Proving the ground-state spin of ions of spin 1 and 3/2 joined by a ligand at 95° as the crystal field varies

The cluster has seven orbitals and nine electrons, with model parameters in eV:
- ion A: orbitals d₁ and d₂ at ε = −4.8; U = 4, J = 0.6
- ligand L: orbitals x and y at ε = −6; U = 3, J = 0.6
- ion B: orbitals d₁, d₂ and d₃ at ε = −7.6; U = 4, J = 0.6
Each atom has Σ εᵢnᵢ + U Σ nᵢ↑nᵢ↓, plus Kanamori's (U − 5J/2)nᵢnⱼ − 2J Sᵢ·Sⱼ + J(c†ᵢ↑c†ᵢ↓cⱼ↓cⱼ↑ + h.c.) for each pair of its orbitals. The hopping −t Σσ (c†ᵢσ cⱼσ + h.c.) has t = 0.44 for A(d₁)–L(x); t = −0.44 for B(d₁)–L(x); t = 0.41 for A(d₁)–L(y) and B(d₁)–L(y).

Let H(λ) be this Hamiltonian with λ eV added to the levels of A(d₁) and B(d₁). E(S) is the finite model's lowest energy with nine electrons and total spin S. Which spin is lowest at each point of 1.5 ≤ λ ≤ 4?

Lower bounds are rounded down, intervals where the spin is proved are rounded inwards, and those that contain a crossing outwards. Percentages come from the printed intervals.

Values on a grid prove nothing in between, but each E is a minimum of functions linear in λ, and so is concave. It therefore lies above the chord through any two lower bounds, between their points, and below the straight line ⟨H(λ)⟩ of any one trial state, whose slope is that state's occupation of the raised orbitals. The lower bounds below come from verified Cholesky factorizations (the numbers of multiplets are 490 for S = 1/2 and 224 for S = 3/2; 0.4 s in all), and the lines from the lowest state at each point, rounded upwards.

λ | E(1/2) ≥ | line above E(1/2) | E(3/2) ≥ | line above E(3/2) | other spins ≥
1.5 | −32.7999 | −35.8796 + 2.0532λ | −32.8474 | −34.6675 + 1.2135λ | −32.8002
2 | −32.1719 | −32.7429 + 0.2856λ | −32.2566 | −34.5647 + 1.1542λ | −31.7765
2.1 | −32.1442 | −32.7072 + 0.2682λ | −32.1417 | −34.546 + 1.145λ | −31.5724
4 | −31.8315 | −32.2263 + 0.0988λ | −30.0689 | −34.294 + 1.0563λ | −27.7193

The lines above E(1/2) from λ = 2.1 and 4 meet at λ ≈ 2.8388, at a height of −31.9458. The nearest rival chord, under E(3/2), is at −31.3357 there and clears both ends too, so S = 1/2 on that whole interval. Between λ = 2 and 2.1, the chord under E(1/2) minus the line −34.5647 + 1.1542λ above E(3/2) goes from 0.0844 to −0.00332, which gives S = 3/2 from 2 up to 2.096. The points were chosen one at a time, each near the middle of a long stretch that was still open. Using every interval's chords and the lines from its two ends, they decide this much:

point added | proved | share of the range left open
1.5 and 4 | S = 3/2 on (1.5, 1.55); S = 1/2 on (2.26, 4) | 28%
2 | S = 3/2 on (1.5, 2.085); S = 1/2 on (2.106, 4) | 0.84%
2.1 | S = 3/2 on (1.5, 2.09688); S = 1/2 on (2.09742, 4) | 0.022%

The quartet and the doublet cross somewhere in 2.09688 ≤ λ ≤ 2.09742. At λ = 2.1 their lines' slopes are 1.145 and 0.2682, so raising λ favours the doublet.